The saturation field of the extended Hubbard model on the zigzag ladder

Spin-½ electrons move on an infinite one-dimensional lattice. The bonds are of two types:
  α (first neighbours): j–(j+1), with t = 1
  β (second neighbours): j–(j+2), with t = −1
Each site has four bonds.

  H = Σ_bonds [−t T_ij + V n_i n_j] + Σ_sites U d_i,

with T_ij = Σ_σ (c†_iσ c_jσ + h.c.), n_i = n_i↑ + n_i↓ and d_i = n_i↑ n_i↓. Here V = 3 and U = 4. There is n = 1 electron per site. A field adds −ω times the total Sᶻ. What is the least ω = ω_c at which the state with all spins up is a ground state?

Bounds are rounded outwards (lower ones down, upper ones up), and Lanczos's values of Δ up. Percentages come from the printed bounds.

A lower bound on ω_c. The polarized state cannot hop, and is an eigenstate of H with energy 6 per site. If one flipped spin changes H by Δ, a dilute gas of them wins for ω < −Δ. Apply S⁻_i, summed over the cells R with phase exp(ikR) at k = π. Lanczos's recursion from this state has the diagonal elements 0, 1, 1, 4, 4 and squared couplings 8, 4, 4, 4. Two vectors give Δ = 0.5 − √(0.25 + 8) ≤ −2.3722, and further ones −2.8482, −2.9271 and −2.9352.
A larger basis has every configuration, up to translation, that H reaches in a few steps from a flip within one site. With 49 of them, the lowest Δ is about 0.000 at k = 0, −1.484 at π/6, −3.272 at π/3, −4.307 at π/2, −4.454 at 7π/12, −4.357 at 2π/3, −3.609 at 5π/6 and −2.936 at π. At k = 7π/12, the best of 13 values scanned, the proved bounds are:
steps | configurations | ω_c is at least
1 | 5 | 3.8049
2 | 9 | 4.3705
3 | 13 | 4.4421
4 | 17 | 4.4522
6 | 25 | 4.4538
9 | 37 | 4.4539
Going on to 49 configurations adds nothing at this precision.
The flip can also fall apart. A hole at k = π changes H by at most −16.0000, and a distant down electron at k = 5π/12 by at most 13.7504, so ω_c ≥ 2.2496, which is no better.

An upper bound. Spread the terms of one cell of H − ωSᶻ − μ Σ n_i over equivalent places in a cluster operator h, or in several (I, II, …). The whole is then a positive sum of symmetric copies of these, so if all spins up is lowest in each, it is an exact ground state. The table has the least ω for which this was proved, with each type of term's total shared equally and with the shares optimized. In equal sharing, each of several clusters counts once for every symmetric copy that it has per cell.
row | sites | bonds | equal weights | optimized | excess over 4.4539 | seconds
(a) | 0 1; 0 2 | 1α; 1β | 12.945 | 12.945 | 191% | <0.1
(b) | 0 1 2 | 2α 1β | 9.438 | 7.678 | 72% | <0.1
(c) | 0 1 2 3 | 3α 2β | 9.210 | 6.569 | 47% | 0.1
(d) | 0 1 2 3 4 | 4α 3β | 11.430 | 5.573 | 25% | 0.3
(e) | 0 1 2 3 4 5 | 5α 4β | 10.581 | 5.172 | 16% | 0.8
(f) | 0 1 2 3 4 5 6 | 6α 5β | 10.006 | 5.049 | 13% | 3

Row (a), with sites numbered from 1 as listed, has bonds α 12 in I and β 12 in II. At ω = 12.95 and μ = 18.458, take
  h on I = −T_12 + 2(d_1 + d_2)/2 + 3 n_1 n_2 − 9.229(n_1 + n_2)/2 − 6.475(Sᶻ_1 + Sᶻ_2)/2.
  h on II = T_12 + 2(d_1 + d_2)/2 + 3 n_1 n_2 − 9.229(n_1 + n_2)/2 − 6.475(Sᶻ_1 + Sᶻ_2)/2.
All spins up has −9.4665 and −9.4665. With Sᶻ lower by ½, 1, 3/2, … the lowest levels exceed that by about 0.004, 0.001, 3.24, 6.48 on I; 0.004, 0.001, 3.24, 6.48 on II. So ω_c ≤ 12.95. The table's 12.945 has a separate certificate, not shown, with less rounded coefficients.

Row (b) has bonds α 12 23, β 13. At ω = 7.68 and μ = 13.006, take
  h = −(T_12 + T_23)/2 + T_13 + 4.139(d_1 + d_3)/2 − 0.139 d_2 + 3(n_1 n_2 + n_2 n_3)/2 + 3 n_1 n_3 − 10.324(n_1 + n_3)/2 − 2.682 n_2 − 6.154(Sᶻ_1 + Sᶻ_3)/2 − 1.526 Sᶻ_2.
All spins up has −10.846. The levels exceed that by about 0.02, 0.0003, 1.00, 1.85, 5.39, 7.68. So ω_c ≤ 7.68. The table's 7.678 has a separate certificate.

Row (d) has bonds α 12 23 34 45, β 13 24 35. At ω = 5.58 and μ = 14.108, take
  h = −0.41(T_12 + T_45)/2 − 0.59(T_23 + T_34)/2 + 0.873(T_13 + T_35)/2 + 0.127 T_24 + 0.229(d_1 + d_5)/2 + 1.255(d_2 + d_4)/2 + 2.516 d_3 + 0.597(n_1 n_2 + n_4 n_5)/2 + 2.403(n_2 n_3 + n_3 n_4)/2 + 2.244(n_1 n_3 + n_3 n_5)/2 + 0.756 n_2 n_4 − 2.924(n_1 + n_5)/2 − 5.213(n_2 + n_4)/2 − 5.971 n_3 − 1.977(Sᶻ_1 + Sᶻ_5)/2 − 1.529(Sᶻ_2 + Sᶻ_4)/2 − 2.074 Sᶻ_3.
All spins up has −10.898. The levels exceed that by about 0.12, 0.001, 0.002, 0.23, 0.63, 1.00, 1.64, 2.57, 4.59, 5.58. So ω_c ≤ 5.58. The table's 5.573 has a separate certificate.

Row (e) has bonds α 12 23 34 45 56, β 13 24 35 46. At ω = 5.18 and μ = 14.153, take
  h = −0.271(T_12 + T_56)/2 − 0.488(T_23 + T_45)/2 − 0.241 T_34 + 0.549(T_13 + T_46)/2 + 0.451(T_24 + T_35)/2 − 0.089(d_1 + d_6)/2 + 0.968(d_2 + d_5)/2 + 3.121(d_3 + d_4)/2 + 0.238(n_1 n_2 + n_5 n_6)/2 + 1.494(n_2 n_3 + n_4 n_5)/2 + 1.268 n_3 n_4 + 1.046(n_1 n_3 + n_4 n_6)/2 + 1.954(n_2 n_4 + n_3 n_5)/2 − 1.209(n_1 + n_6)/2 − 4.237(n_2 + n_5)/2 − 8.707(n_3 + n_4)/2 − 1.181(Sᶻ_1 + Sᶻ_6)/2 − 1.476(Sᶻ_2 + Sᶻ_5)/2 − 2.523(Sᶻ_3 + Sᶻ_4)/2.
All spins up has −10.743. The levels exceed that by about 0.05, 0.001, 0.002, 0.003, 0.20, 0.49, 1.01, 1.55, 2.41, 3.12, 4.44, 5.18. So ω_c ≤ 5.18. The table's 5.172 has a separate certificate.

Row (f) is best, and equal weights reach only 9.21. Result: 4.4539 ≤ ω_c ≤ 5.049. So no larger complex can lie more than 0.5951 per flip below the best of the trial states. The upper bound comes from row (f), by a separate certificate that is not shown.